A copper complex with 11 nuclei, in a field

An electron spin 1/2 has H = 400 Sᶻ + Σ A S·I (model values, MHz) with 1 × ⁶³Cu (I = 3/2, A = 40), 8 × ¹⁴N (I = 1, A = −3) and 2 × ³¹P (I = 1/2, A = −20). Bound the lowest energy E at M = Sᶻ + Σ Iᶻ = −4, 0 and 8.

Bounds are rounded outwards (lower ones down, upper ones up), and the pieces' minima and the coefficients in Hψ/ψ are rounded down. Gains and percentages come from the printed bounds.

A star of bonds has no sign problem, so by Perron–Frobenius each group's total spin K is maximal in the lowest state, K = (3/2, 8, 1). Give each a piece A S·K + βSᶻ − μm, with m = Sᶻ + Kᶻ. These sum to H − μM if Σβ = 400 + 2μ, and then E ≥ μM + the sum of their minima. Their lower Breit–Rabi levels are −A/4 − μm − ½√(A²(K+½)² + 2Aβm + β²), or AK/2 ± β/2 − μm in the stretched states m = ±(K+½). With μ = 0, β = (400, 0, 0) gives E ≥ −232.711 − 12.000 − 10.000 = −254.711 at every M.

Barta's bound is E ≥ min Hψ/ψ for any ψ > 0, with the off-diagonal elements made negative. View a group as 2K qubits with n up, and take ψ = Π zⁿ. To the diagonal energy, flip-flops add −Σ|A|z(2K − n)/2 with the electron up, and −Σ|A|n/(2z) with it down.

M = −4. The basis state Sᶻ = −1/2, Kᶻ = (3/2, −4, −1) gives E ≤ −(400 + 40×3/2 + 3×4 + 20×1)/2 = −246. With μ = 1.3 the minima are:
  A = 40, β = 305, at m = 1: −10 − 1.3 − ½√(80² + 24400 + 305²) ≥ −187.244
  A = −3, β = 93, at m = −7/2: 0.75 + 4.55 − ½√(25.5² + 1953 + 93²) ≥ −47.739
  A = −20, β = 4.6, at m = −3/2 (stretched): −10 − 2.3 + 1.95 ≥ −10.350
So E ≥ −187.244 − 47.739 − 10.350 − 5.2 = −250.533. With z = (6, 3.5, 1.1), Hψ/ψ is at least:
  electron up, Σn = 6: −274 + 140n₁ + 3.75n₂ + n₃, least at (0, 4, 2): −257
  electron down, Σn = 7: −192 − 23.334n₁ + 1.071n₂ + 0.909n₃, least at (3, 2, 2): −258.042
So E ≥ −258.042 by Barta. Diagonalizing 24 states certifies [−248.8505, −248.8504], with ⟨Kᶻ⟩ ≈ (1.49, −4.00, −1.00).

M = 0. The basis state Sᶻ = −1/2, Kᶻ = (3/2, 0, −1) gives E ≤ −(400 + 40×3/2 + 20×1)/2 = −240. With μ = 1.43 the minima are:
  A = 40, β = 282, at m = 1: −10 − 1.43 − ½√(80² + 22560 + 282²) ≥ −176.115
  A = −3, β = 116, at m = −3/2: 0.75 + 2.145 − ½√(25.5² + 1044 + 116²) ≥ −58.649
  A = −20, β = 4.86, at m = −3/2 (stretched): −10 − 2.43 + 2.145 ≥ −10.285
So E ≥ −176.115 − 58.649 − 10.285 = −245.049. With z = (5.73, 5.73, 1.14), Hψ/ψ is at least:
  electron up, Σn = 10: −312.12 + 134.6n₁ + 7.095n₂ + 1.4n₃, least at (0, 8, 2): −252.56
  electron down, Σn = 11: −192 − 23.491n₁ + 1.238n₂ + 1.228n₃, least at (3, 6, 2): −252.589
So E ≥ −252.589 by Barta. Diagonalizing 24 states certifies [−243.0317, −243.0316], with ⟨Kᶻ⟩ ≈ (1.49, −0.001, −1.00).

M = 8. The basis state Sᶻ = −1/2, Kᶻ = (3/2, 8, −1) gives E ≤ −(400 + 40×3/2 − 3×8 + 20×1)/2 = −228. With μ = 2 the minima are:
  A = 40, β = 314, at m = 1: −10 − 2 − ½√(80² + 25120 + 314²) ≥ −192.358
  A = −3, β = 83, at m = 15/2: 0.75 − 15 − ½√(25.5² − 3735 + 83²) ≥ −45.090
  A = −20, β = 7, at m = −3/2 (stretched): −10 − 3.5 + 3 ≥ −10.500
So E ≥ −192.358 − 45.090 − 10.500 + 16 = −231.948. With z = (6.4, 100, 1.2), Hψ/ψ is at least:
  electron up, Σn = 18: −2616 + 148n₁ + 148.5n₂ + 2n₃, least at (3, 13, 2): −237.5
  electron down, Σn = 19: −192 − 23.125n₁ + 1.485n₂ + 1.666n₃, least at (3, 16, 0): −237.615
So E ≥ −237.615 by Barta. Diagonalizing 15 states certifies [−230.8617, −230.8616], with ⟨Kᶻ⟩ ≈ (1.49, 8.00, −1.00).

Each bound's distance from the upper end of E's enclosure, relative to that end's gain below the basis state. The last two bounds optimize a log ψ that is quadratic in the n's:
M | gain | pieces | Barta | quadratic, lower | quadratic, upper
−4 | 2.8504 | 59% | 322% | −249.45 (21%) | −248.8498 (0.021%)
0 | 3.0316 | 67% | 315% | −243.70 (22%) | −243.0306 (0.033%)
8 | 2.8616 | 38% | 236% | −230.8618 (<0.01%) | −230.8616 (<0.01%)